Rabi model with a Stark term: which of two sectors lies lower

A doublet (σz = ±1, σ₊ = σ₋† = |↑⟩⟨↓|) couples to an untruncated oscillator a. In units of a's quantum,
H = a†a + 0.5σz − 0.1σz a†a + 0.8(a + a†)(σ₊ + σ₋).
E₁ is the lowest energy among the states that H connects to |0,↓⟩ (no quanta), and E₂ the same for |0,↑⟩. Enclose E₂ − E₁.

Bounds are rounded outwards (lower ones down, upper ones up), and pivots are rounded down. Gaps come from the printed numbers.

First sector. aσ₊ annihilates |0,↓⟩, and a†σ₊ and a†σ₋ alternately generate |0,↓⟩, |1,↑⟩, |2,↓⟩, |3,↑⟩, |4,↓⟩, …. In this chain d(n) = ⟨n|H|n⟩ and β(n) = ⟨n−1|H|n⟩², counting sites from 0.
|2j,↓⟩: d(2j) = 2j − 0.5 + 0.1(2j) = 2.2j − 0.5, β(2j) = 0.64(2j).
|2j+1,↑⟩: d(2j+1) = (2j+1) + 0.5 − 0.1(2j+1) = 1.8j + 1.4, β(2j+1) = 0.64(2j+1).
Thus d = −0.5, 1.4, 1.7, 3.2, 3.9, 5, 6.1, 6.8, … and β = 0, 0.64, 1.28, 1.92, 2.56, 3.2, 3.84, 4.48, ….

Second sector. aσ₋ annihilates |0,↑⟩, and a†σ₋ and a†σ₊ alternately generate |0,↑⟩, |1,↓⟩, |2,↑⟩, |3,↓⟩, |4,↑⟩, ….
|2j,↑⟩: d(2j) = 2j + 0.5 − 0.1(2j) = 1.8j + 0.5, β(2j) = 0.64(2j).
|2j+1,↓⟩: d(2j+1) = (2j+1) − 0.5 + 0.1(2j+1) = 2.2j + 0.6, β(2j+1) = 0.64(2j+1).
Thus d = 0.5, 0.6, 2.3, 2.8, 4.1, 5, 5.9, 7.2, … and β = 0, 0.64, 1.28, 1.92, 2.56, 3.2, 3.84, 4.48, ….

In the first sector, ψ = (20, −10, 5, −2) has Σψ² = 529 and Σdψ² = −200 + 140 + 42.5 + 12.8 = −4.7, and the links subtract 2(200√0.64 + 50√1.28 + 10√1.92) ≥ 460.84, so ⟨H⟩ ≤ (−4.7 − 460.84)/529 ≤ −0.88. For any weight q > 0, a link can lower the energy by at most qψ(n)² + (β/q)ψ(n−1)², by a completed square. So H ≥ diag R, with R(n) = d(n) − q(n) − β(n+1)/q(n+1) and q(0) = 0. In the second sector, q(2j) = 0.8(2j) and q(2j+1) = 0.8(2j+1) give
R(2j) = 1.8j + 0.5 − 0.8(2j) − 0.8 = 0.2j − 0.3,
R(2j+1) = 2.2j + 0.6 − 0.8(2j+1) − 0.8 = 0.6j − 1.
Beyond site 4, R(n) ≥ R(5) = 0.2 ≥ x = −0.582, so there the pivots of H − x, eliminated inwards by p(n) = d(n) − x − β(n+1)/p(n+1), are at least q(n). From q(5) = 4, rounding down:
p(4): 4.682 − 3.2/4 → 3.882
p(3): 3.382 − 2.56/3.882 → 2.722
p(2): 2.882 − 1.92/2.722 → 2.176
p(1): 1.182 − 1.28/2.176 → 0.593
p(0): 1.082 − 0.64/0.593 → 0.002
All are positive, so E₂ ≥ −0.582 > −0.88 ≥ E₁.

Conversely, for E₂, ψ = (15, −20, 10, −5, 2) has Σψ² = 754 and Σdψ² = 112.5 + 240 + 230 + 70 + 16.4 = 668.9, and the links subtract 2(300√0.64 + 200√1.28 + 50√1.92 + 10√2.56) ≥ 1103.11, so ⟨H⟩ ≤ (668.9 − 1103.11)/754 ≤ −0.575. For E₁, q(2j) = 0.8(2j) and q(2j+1) = 0.8(2j+1) give
R(2j) = 2.2j − 0.5 − 0.8(2j) − 0.8 = 0.6j − 1.3,
R(2j+1) = 1.8j + 1.4 − 0.8(2j+1) − 0.8 = 0.2j − 0.2.
Beyond site 3, R(n) ≥ R(4) = −0.1 ≥ x = −0.889, and from q(4) = 3.2:
p(3): 4.089 − 2.56/3.2 → 3.289
p(2): 2.589 − 1.92/3.289 → 2.005
p(1): 2.289 − 1.28/2.005 → 1.65
p(0): 0.389 − 0.64/1.65 → 0.001
Hence 0.298 ≤ E₂ − E₁ ≤ −0.575 + 0.889 = 0.314.

With more digits, and the two gaps' sum relative to the splitting of about 0.306:
last site kept | E₁ | E₂ | both gaps/splitting | decided | time
1 | [−0.93, −0.79] | [−0.73, −0.25] | 2.0 | yes | 5 ms
2 | [−0.903, −0.862] | [−0.596, −0.498] | 0.45 | yes | 5 ms
4 | [−0.88654, −0.88561] | [−0.5807, −0.5767] | 0.016 | yes | 6 ms
5 | [−0.88631, −0.88619] | [−0.57992, −0.57937] | 0.0022 | yes | 6 ms
7 | [−0.88627649, −0.88627554] | [−0.5797993, −0.5797937] | 2.1e-5 | yes | 7 ms
So 0.3064762 ≤ E₂ − E₁ ≤ 0.3064828 from the last row, against 1 without the coupling. The last row's upper states have ⟨a†a⟩ ≈ 0.318 and ⟨σz⟩ ≈ −0.629, against ⟨a†a⟩ ≈ 0.946 and ⟨σz⟩ ≈ −0.127 (uncertified).

With the couplings scaled by λ:
λ | E₂ − E₁
0.25 | [0.848, 0.849]
0.5 | [0.657, 0.658]
0.75 | [0.473, 0.474]
1 | [0.306, 0.307]
1.25 | [0.171, 0.172]
1.5 | [0.0800, 0.0801]
2 | [0.0101, 0.0102]